Exactly solvable pieces for the spin-1 Heisenberg model on the bilayer maple-leaf lattice, J = (1, 1, 2/3, −1/3)

Spins 1 sit on the infinite bilayer maple-leaf lattice. Its 2D cell has twelve sites (A1 to A12), and A10(0,−1) is A10 shifted by (0,−1) cells. Each cell's 36 bonds form four symmetry classes:
class 1, J₁ = 1: A1–A2, A1–A4, A2–A4, A3–A5, A3–A10, A5–A10, A6–A9, A6–A12, A7–A8, A7–A11, A8–A11, A9–A12 (in a layer, making triangles)
class 2, J₂ = 1: A1–A10(0,−1), A2–A5(1,0), A3–A4, A6–A11, A7–A9(−1,0), A8–A12(0,1) (in a layer, making dimers)
class 3, J₃ = 2/3: A1–A3(0,−1), A1–A5(1,0), A2–A3, A2–A10(1,0), A4–A5, A4–A10(0,−1), A6–A7, A6–A8(0,−1), A7–A12(−1,0), A8–A9(−1,0), A9–A11, A11–A12(0,1) (in a layer, making hexagons)
class 4, J₄ = −1/3: A1–A12, A2–A9, A3–A11, A4–A6, A5–A7, A8–A10 (rungs, making dimers)
H = Σ J Sᵢ·Sⱼ counts each bond once, with ħ = 1. Bound the ground-state energy per site, e.

Decimal bounds are rounded outwards (lower ones down, upper ones up). Gaps and percentages come from the printed numbers.

Let cₖ be the mean of ⟨S·S⟩ over class k. The classes have 1, 1/2, 1 and 1/2 bonds per site, so e = c₁ + (1/2)c₂ + (2/3)c₃ − (1/6)c₄. An operator inequality on a small piece, averaged over its symmetry copies, constrains c₁, c₂, c₃ and c₄ in any state. Minimizing e under such constraints gives a lower bound. A piece's sites are numbered as listed, and a sum of spins shares its letter with its quantum number.

Single bonds allow −2 ≤ c₁, c₂, c₃, c₄ ≤ 1, so e ≥ −9/2, with the optimum c = (−2, −2, −2, 1).

Stars.
(a) On the four-arm star {A1, A2, A4, A3(0,−1), A10(0,−1)}, K = S₂+S₃+S₄+S₅ and T = S₁+K give S₁·K = (1/2)T(T+1) − (1/2)K(K+1) − 1, with minimum −5 at (K, T) = (4, 3) (next −4 at (3, 2), then −3 at (2, 1)). Its bonds 1–2, 1–3 (class 1), 1–5 (class 2) and 1–4 (class 3) give 2c₁ + c₂ + c₃ ≥ −5, which the last optimum's −8 violates.
(b) On the five-arm star {A1, A2, A4, A3(0,−1), A5(1,0), A10(0,−1)}, K = S₂+…+S₆ and T = S₁+K give S₁·K = (1/2)T(T+1) − (1/2)K(K+1) − 1, with minimum −6 at (K, T) = (5, 4) (next −5 at (4, 3), then −4 at (3, 2)). Its bonds 1–2, 1–3 (class 1), 1–6 (class 2) and 1–4, 1–5 (class 3) give 2c₁ + c₂ + 2c₃ ≥ −6, which the last optimum's −10 violates.
By c₄ ≤ 1, (a) and (b), e = (1/6)(−c₄) + (1/3)(2c₁ + c₂ + c₃) + (1/6)(2c₁ + c₂ + 2c₃) ≥ −1/6 − 5/3 − 1 = −17/6, now at c = (−1, −2, −1, 1).

Simplices.
(c) On the triangle {A1, A4, A10(0,−1)}, T = S₁+S₂+S₃ gives S₁·S₂ + S₁·S₃ + S₂·S₃ = (1/2)T(T+1) − 3, with minimum −3 at T = 0 (next −2 at 1, then 0 at 2). Its bonds 1–2 (class 1), 1–3 (class 2) and 2–3 (class 3) give c₁ + c₂ + c₃ ≥ −3, which the last optimum's −4 violates.
(d) The triangle {A1, A2, A4} has the levels of (c). Its three bonds of class 1 give 3c₁ ≥ −3, which the last optimum's −3 just meets.
The new optimum also rests on a piece of an earlier kind.
(e) On the two-arm star {A1, A3(0,−1), A5(1,0)}, K = S₂+S₃ and T = S₁+K give S₁·K = (1/2)T(T+1) − (1/2)K(K+1) − 1, with minimum −3 at (K, T) = (2, 1) (next −2 at (1, 0), then −1 at (1, 1) and (2, 2)). Its two bonds of class 3 give 2c₃ ≥ −3, which the last optimum's −2 satisfies.
By c₄ ≤ 1, (e), (c) and (d), e = (1/6)(−c₄) + (1/12)(2c₃) + (1/2)(c₁ + c₂ + c₃) + (1/6)(3c₁) ≥ −1/6 − 1/4 − 3/2 − 1/2 = −29/12, now at c = (−1, −1/2, −3/2, 1).

Complete multipartite pieces gain nothing, as c = (−1, −1/2, −3/2, 1) still satisfies all 5 inequalities kept for these pieces, which aren't listed here.

Pieces with weighted inner bonds.
(f) On the bow tie {A1, A2, A4, A3(0,−1), A10(0,−1)}, K = S₂+S₃, L = S₄+S₅, M = K+L and T = S₁+M give 2S₁·M + S₄·S₅ + S₂·S₃ = T(T+1) − M(M+1) + (1/2)L(L+1) + (1/2)K(K+1) − 6, with minimum −8 at (K, L, M, T) = (1, 1, 2, 1), (1, 2, 3, 2) and (2, 2, 4, 3) (next −7 at (0, 1, 1, 0) and (0, 2, 2, 1)), up to swapping like groups of sites. Its bonds 1–2, 1–3, 2–3, 4–5 (class 1), 1–5 (class 2) and 1–4 (class 3), counted with their weights, give 6c₁ + 2c₂ + 2c₃ ≥ −8, which the last optimum's −10 violates.
(g) The bow tie {A1, A2, A5(1,0), A3(0,−1), A10(0,−1)} has the levels of (f). Its bonds 1–2, 4–5 (class 1), 1–5, 2–3 (class 2) and 1–3, 1–4 (class 3), counted with their weights, give 3c₁ + 3c₂ + 4c₃ ≥ −8, which the last optimum's −21/2 violates.
(h) On the 6-site piece {A1, A5(1,0), A2, A4, A3(0,−1), A10(0,−1)}, K = S₃+S₄, L = S₅+S₆, M = S₂+K+L and T = S₁+M give 2S₁·M + S₅·S₆ + S₃·S₄ = T(T+1) − M(M+1) + (1/2)L(L+1) + (1/2)K(K+1) − 6, with minimum −10 at (K, L, M, T) = (1, 1, 3, 2), (1, 2, 4, 3) and (2, 2, 5, 4) (next −9 at (0, 1, 2, 1) and (0, 2, 3, 2)), up to swapping like groups of sites. Its bonds 1–3, 1–4, 3–4, 5–6 (class 1), 1–6 (class 2) and 1–2, 1–5 (class 3), counted with their weights, give 6c₁ + 2c₂ + 4c₃ ≥ −10, which the last optimum's −13 violates.
By c₄ ≤ 1, (f), (g) and (h), e = (1/6)(−c₄) + (1/12)(6c₁ + 2c₂ + 2c₃) + (1/12)(3c₁ + 3c₂ + 4c₃) + (1/24)(6c₁ + 2c₂ + 4c₃) ≥ −1/6 − 2/3 − 2/3 − 5/12 = −23/12, now at c = (−5/6, −1/2, −1, 1).

Trial states give upper bounds.
Point the spins in a plane, with A1 at 0°, A2 at 120°, A3 at 345°, A4 at 240°, A5 at 105°, A6 at 240°, A7 at 105°, A8 at 225°, A9 at 120°, A10 at 225°, A11 at 345°, A12 at 0°, and turn them by 120° and 120° per cell along the two axes. Then c₁ = cos 120°, c₂ = cos 105°, c₃ = cos 135° and c₄ = cos 0°, so e ≤ −1.2674.
Put A3, A4, A6 and A11 down and A1, A2, A5, A7, A8, A9, A10 and A12 up, reversing with each step along the first axis. Then 8 of 12, 2 of 6, 12 of 12 and 0 of 6 bonds are antiparallel, so c = (−1/3, 1/3, −1, 1) and e ≤ −1.
On each antiparallel bond, with i up and j down, now apply exp(−2iθ SˣᵢSʸⱼ), and write s = sin θ, u = cos θ. These gates commute, and a partner of spin S shortens a site's mean spin by u^(2S). Summing 2S over a site's partners gives m = 6 (A1, A8, A10, A12) and 8 (A2, A3, A4, A5, A6, A7, A9, A11). With g = uᵐ⁻¹, a gated bond's ⟨S·S⟩ is multiplied by gᵢgⱼ + s(gᵢ + gⱼ), and any other's by u^(2S) for each partner that its ends don't share:
  c₁ = (1/3)u⁶ − (1/3)u¹² − (1/3)u¹⁴ − (1/3)su⁵ − su⁷
  c₂ = (1/3)u⁴ + (1/3)u⁸ − (1/3)u¹⁴ − (2/3)su⁷
  c₃ = −(2/3)u¹² − (1/3)u¹⁴ − (2/3)su⁵ − (4/3)su⁷
  c₄ = (1/3)u¹² + (2/3)u¹⁶
At s = 0.15, c ≈ (−0.44945, 0.24624, −1.14498, 0.84649) and e ≤ −1.2307.
Or isolate the bonds {A1, A2}, {A3, A4}, {A5, A10}, {A6, A11}, {A7, A8} and {A9, A12}, repeated in every cell. Rotation-averaged ground states make all other bonds vanish. So e ≤ (−6 × 2)/12 = −1.

Each row keeps the pieces above it, except in the last column. Gaps run from the exact fractions above to the −1.2674 of the coplanar state, relative to its magnitude.
pieces added | inequalities kept for these pieces (the strongest for each left side) | e ≥ | gap | e ≥ from these and single bonds
single bonds | 8 | −4.5000 | 255% | −4.5000
stars | 28 | −2.8334 | 124% | −2.8334
simplices | 2 | −2.4167 | 91% | −2.5000
complete multipartite pieces | 5 | −2.4167 | 91% | −3.5000
pieces with weighted inner bonds | 200 | −1.9167 | 51% | −1.9167
The last column also rests on:
  2c₁ + c₂ + c₃ ≥ −6, from equal weights on the square {A1, A2, A4, A5(1,0)} (opposite corners first)
  for simplices, e = (1/6)c₃ + (1/6)(−c₄) + (1/2)(c₁ + c₂ + c₃) + (1/6)(3c₁) ≥ −1/3 − 1/6 − 3/2 − 1/2 = −5/2
  for complete multipartite pieces, e = (1/6)c₃ + (1/6)(−c₄) + (1/2)(2c₁ + c₂ + c₃) ≥ −1/3 − 1/6 − 3 = −7/2
Of the inequalities kept in all rows together, 226 aren't printed above, as no bound in the table needs them.

So −1.9167 ≤ e ≤ −1.2674. The coplanar state, with c ≈ (−0.5, −0.2588, −0.7071, 1), leaves slack 0 in c₄ ≤ 1, 3.0682 in (f), 2.8952 in (g) and 3.6540 in (h). Multiplied by 1/6, 1/12, 1/12 and 1/24, that is 0%, 39.4%, 37.2% and 23.4% of the gap of 0.6493. With e ≤ −1.2674, single bonds and the lettered inequalities force −1.000 ≤ c₁ ≤ 0.466; c₃ ≥ −1.500.

Varying J₂ alone also uses:
  2c₁ + 3c₂ + 2c₃ ≥ −6, from weights 3 (3–4) and 1 (1–3, 1–4, 2–3, 2–4) on the braced square {A1, A10(1,0), A2, A5(1,0)}
  7c₁ + 3c₂ + c₃ ≥ −10, from weights 3 (1–2, 1–3, 1–4) and 1 (2–3, 2–4) on the braced square {A1, A4, A2, A10(0,−1)}
  3c₁ + 2c₃ ≥ −5, from weights 1 (1–2, 1–3, 1–4, 1–5, 4–5) on the 5-site piece {A1, A3(0,−1), A5(1,0), A2, A4}
  4c₁ + 3c₂ + 3c₃ ≥ −8, from weights 2 (1–2, 1–3, 1–4, 1–5) and 1 (2–3, 4–5) on the bow tie {A1, A2, A5(1,0), A4, A10(0,−1)}
  4c₁ + 4c₂ + 3c₃ ≥ −9, from weights 2 (1–2, 1–3, 1–4, 1–5, 4–5) and 1 (2–3) on the bow tie {A1, A4, A10(0,−1), A2, A5(1,0)}
The bound is then a broken line:
J₂ | optimal c | e ≥
0 to 2/3 | (−1, 0, −1, 1) | −11/6
2/3 to 10/9 | (−5/6, −1/2, −1, 1) | −5/3 − (1/4)J₂
10/9 to 4/3 | (−4/5, −4/5, −4/5, 1) | −3/2 − (2/5)J₂
4/3 to 26/15 | (−4/5, −1, −3/5, 1) | −41/30 − (1/2)J₂
26/15 to 94/51 | (−6/7, −9/7, −1/7, 1) | −47/42 − (9/14)J₂
94/51 to 2 | (−7/9, −14/9, 1/9, 1) | −47/54 − (7/9)J₂